The transverse-field Ising model on an 11-site fragment of the honeycomb lattice, at Γ = 1

With Pauli matrices on 11 sites, H = C − Γ Σ Xᵢ and C = Σ J ZᵢZⱼ over 11 bonds:
J = 1 on 1–4, 2–5, 3–4, 3–6, 4–7, 5–6, 5–8, 6–9, 7–10, 9–10, 10–11
Bound the lowest energy E₀.

Bounds are rounded outwards (lower ones down, upper ones up), and the values g(b) are rounded down before they are summed. Errors come from the printed bounds.

C is least, −11, in 2 configurations, such as {2,4,6,8,10} down. So −11 − 11×1 = −22 ≤ E₀ ≤ −11. Give each site half of its bonds' energy, of size at most ½Σ|J|. Xᵢ anticommutes with that, so E₀ ≥ −4×√(1² + 0.5²) − 3×√(1² + 1²) − 4×√(1² + 1.5²) ≥ −15.926.

No off-diagonal element is positive, so E₀ ≥ min Hψ/ψ over configurations, for any ψ > 0 (Barta). Take ψ = r^(C/2) with r = 0.66. If flipping site i raises C by 2bᵢ, then Hψ/ψ = Σ g(bᵢ) with g(b) = −b/2 − 0.66ᵇ, which is at least −1.788 at b = 3, −1.436 at 2, −1.16 at 1, −1 at 0, −1.016 at −1, −1.296 at −2, −1.979 at −3. The worst configuration at each value of C:
C | configurations | down spins of the worst | Hψ/ψ
−11 | 2 | {2,4,6,8,10} | 4g(3) + 3g(2) + 4g(1) ≥ −16.1
−9 | 10 | {1,3,5,7,9} | 3g(3) + 3g(2) + 4g(1) + g(−1) ≥ −15.328
−7 | 50 | {4,6,10} | 3g(3) + 3g(2) + 2g(1) + 3g(−1) ≥ −15.04
−5 | 170 | {2,4,5,6,8,10} | 2g(3) + 3g(2) + 3g(1) + 2g(−1) + g(−3) ≥ −15.375
−3 | 340 | {1,3,7,9} | g(3) + 3g(2) + 3g(1) + 3g(−1) + g(−3) ≥ −14.603
−1 | 452 | {4,10} | 2g(3) + g(2) + 2g(1) + 2g(0) + 2g(−1) + 2g(−3) ≥ −15.322
1 | 452 | {2,6,8} | 2g(3) + 2g(1) + 2g(0) + 2g(−1) + g(−2) + 2g(−3) ≥ −15.182
3 | 340 | {2…6,8,9,10} | g(2) + 4g(1) + 2g(−1) + 2g(−2) + 2g(−3) ≥ −14.658
5 | 170 | {4} | g(3) + g(1) + 2g(0) + 3g(−1) + g(−2) + 3g(−3) ≥ −15.229
7 | 50 | {2,8} | 3g(1) + 2g(−1) + 3g(−2) + 3g(−3) ≥ −15.337
9 | 10 | {1} | g(1) + 4g(−1) + 3g(−2) + 3g(−3) ≥ −15.049
11 | 2 | {} | 4g(−1) + 3g(−2) + 4g(−3) ≥ −15.868
So Barta's bound is E₀ ≥ −16.1.

The eigenvector certifies −14.32139 ≤ E₀ ≤ −14.32138. It has mean X ≈ 0.61, and weight ≈ 0.28 on the 2 minima of C. Optimized Barta and Rayleigh bounds, with sizes counted after symmetry, and errors from that upper end relative to the 3.32138 that it gains below −11:
  log ψ ∝ C (1 parameter): −16.068 (53%) and −13.915 (12%)
  a weight per bond (6 parameters): −15.891 (47%) and −13.934 (12%)
  + ZᵢZⱼ at distance 2 (15 parameters, 0.1 s): −14.806 (15%) and −14.219 (3.1%)
  + all ZᵢZⱼ (28 parameters, 0.1 s): −14.653 (10%) and −14.284 (1.1%)
  + any function of each bᵢ (31 parameters, 0.1 s): −14.526 (6.2%) and −14.295 (0.79%)
Minimizing ⟨H⟩ subject only to ⟨O†O⟩ ≥ 0 needs no enumeration. It gives −14.674 (11%; 91 moments) with O spanned by 1 and single Paulis, −14.674 (11%; 151 moments) with bond ZZ too and −14.378 (1.7%; 689 moments, 0.2 s) with all bond strings.

The two simple lower bounds at other fields, each retuned:
Γ | anticommutation ≥ | r | Barta ≥ | E₀ ≤
0.25 | −11.42 | 0.402 | −11.59 | −11.21
3 | −35.07 | 0.8503 | −35.09 | −33.92
10 | −110.65 | 0.9514 | −110.66 | −110.27